Lowest level of a polyomino of 19 squares with hard, attractive and free walls

· A B · ·
C D E F G
H I J K ·
L M N O ·
P Q R S ·

In the union of these 19 unit squares, a particle has the energy ∫|∇ψ|² + ∮αψ², so that ∂ψ/∂n + αψ = 0 on the boundary. Here α = 0 (free, or Neumann) along the top of AB and the right of KOS; α = −0.5 along the right of B and the bottom of G; and α = ∞ (hard, ψ = 0) on every other wall. Bound the lowest eigenvalue λ, in the continuum, and decide its sign. Also bound s = ∫ψ² over the walls with α = −0.5, for the normalized ground state.

Bounds are rounded outwards (lower ones down, upper ones up). Gaps and the bounds on s come from the printed numbers.

Along a straight run of squares, the energy per unit probability is at least the lowest level of an interval with the same length and end coefficients.

direction | runs | length | α at the ends | level ≥
along x | AB | 2 | −0.5, ∞ | 0
along x | CDEFG | 5 | ∞, ∞ | 0.394
along x | HIJK, LMNO, PQRS | 4 | 0, ∞ | 0.154
along y | ADIMQ, BEJNR | 5 | 0, ∞ | 0.098
along y | CHLP, FKOS | 4 | ∞, ∞ | 0.616
along y | G | 1 | −0.5, ∞ | 1.358

No square's two runs are cheaper than A's, so slicing gives λ ≥ 0.098.

From above, try a piecewise bilinear ψ with these corner values:

 ·  0  4  8  ·  ·
 0  0  7  0  0  0
 0  7 11 13 10  0
 0  8 14 17 18  ·
 0  5 10 12 13  ·
 0  0  0  0  0  ·

Summed over A to S, ∫|∇ψ|² = (204 + 172 + 196 + 372 + 552 + 816 + 400 + 340 + 178 + 112 + 238 + 276 + 256 + 160 + 156 + 100 + 400 + 736 + 940)/6 = 3302/3 and ∫ψ² = (372 + 868 + 196 + 1590 + 2418 + 1596 + 400 + 676 + 3688 + 6862 + 7684 + 516 + 3208 + 6400 + 8178 + 100 + 700 + 1456 + 1876)/36 = 12196/9. The integral of ψ² is 164/3 where α = −0.5. So λ ≤ 2415/3049 ≤ 0.7921.

Hersch's method gives each shared edge its own number p, and adds p∫ψ² over that edge to the energy on one side and −p∫ψ² on the other, which changes nothing in total. Each square then separates into intervals with these Robin coefficients at their ends (α at walls), and λ is at least the lowest square's level. The table gives each interval's two coefficients and its ground state, with rounded constants and coordinates measured within the square, and adds up the exact levels, each rounded down.

square | x ends: ground state | y ends: ground state | level ≥
A | (∞, −0.8): sin(0.759x) | (−0.1, 0): cosh(0.322(1−y)) | 0.576 − 0.104 = 0.472
B | (0.8, −0.5): sinh(0.302x + 0.40) | (0.7, 0): cos(0.751(1−y)) | −0.091 + 0.563 = 0.472
C | (∞, −1.6): sinh(1.43x) | (0.1, ∞): sin(1.63(1−y)) | −2.031 + 2.663 = 0.632
D | (1.6, −0.5): sin(0.468x + 0.28) | (0.2, 0.1): cos(0.539y − 0.36) | 0.218 + 0.290 = 0.508
E | (0.5, 1.1): cos(1.16x − 0.41) | (0, −0.7): cosh(0.948y) | 1.353 − 0.898 = 0.455
F | (−1.1, 1.2): sinh(1.09(1−x) + 1.5) | (−0.3, ∞): sin(1.35(1−y)) | −1.184 + 1.829 = 0.645
G | (−1.2, ∞): sinh(0.790(1−x)) | (−0.5, ∞): sin(1.17(1−y)) | −0.625 + 1.358 = 0.733
H | (∞, −0.9): sin(0.542x) | (0.3, −0.1): cos(0.399y − 0.64) | 0.294 + 0.159 = 0.453
I | (0.9, −0.2): cos(0.648x − 0.95) | (0.3, −0.2): sin(0.197y + 0.58) | 0.419 + 0.038 = 0.457
J | (0.2, 0): cos(0.433(1−x)) | (0.3, 0): cos(0.522(1−y)) | 0.187 + 0.272 = 0.459
K | (0, 0): 1 | (0.2, 0.3): cos(0.691y − 0.28) | 0.477
L | (∞, −0.9): sin(0.542x) | (0.9, −0.3): sin(0.524y + 0.53) | 0.294 + 0.274 = 0.568
M | (0.9, −0.3): sin(0.524x + 0.53) | (0.9, −0.3): sin(0.524y + 0.53) | 0.274 + 0.274 = 0.548
N | (0.3, −0.1): cos(0.399x − 0.64) | (0.9, −0.3): sin(0.524y + 0.53) | 0.159 + 0.274 = 0.433
O | (0.1, 0): cos(0.311(1−x)) | (0.8, −0.2): cos(0.604y − 0.92) | 0.096 + 0.365 = 0.461
P | (∞, −0.9): sin(0.542x) | (∞, −0.9): sin(0.542y) | 0.294 + 0.294 = 0.588
Q | (0.9, −0.3): sin(0.524x + 0.53) | (∞, −0.9): sin(0.542y) | 0.274 + 0.294 = 0.568
R | (0.3, −0.1): cos(0.399x − 0.64) | (∞, −0.9): sin(0.542y) | 0.159 + 0.294 = 0.453
S | (0.1, 0): cos(0.311(1−x)) | (∞, −0.8): sin(0.759y) | 0.096 + 0.576 = 0.672

Hence λ ≥ 0.433, set by N. Subdividing tightens this. Each row below uses the optimal p on its grid for the lower bound, and Rayleigh–Ritz with piecewise biquadratic functions for the upper one. The best trial state's kinetic energy is 0.764. Graded parts grow as 1:3:5:… from both ends.

parts per side | numbers p | functions | lower | upper | gap/kinetic energy | time
1 | 28 | 69 | 0.480 | 0.706 | 30% | 7 ms
2 equal | 132 | 291 | 0.549 | 0.688 | 18% | 20 ms
4 graded | 568 | 1191 | 0.607 | 0.668 | 8.0% | 50 ms
8 graded | 2352 | 4815 | 0.634 | 0.659 | 3.3% | 0.2 s
16 graded | 9568 | 19359 | 0.6450 | 0.6548 | 1.3% | 1.5 s

The attraction is too weak to pull λ below zero, which slicing is the first to prove.

If α = −0.5 is changed to β, the old ground state shows that the new level is at most 0.6548 + (β + 0.5)s.

β | lower | upper | hence
−0.75 | 0.533 | 0.562 | s ≤ 0.488
−0.55 | 0.627 | 0.645 | s ≤ 0.556
−0.45 | 0.653 | 0.666 | nothing
−0.25 | 0.6835 | 0.6921 | s ≥ 0.114

The best biquadratic trial state has s = 0.218, with 94.3% along the right of B and 5.7% along the bottom of G.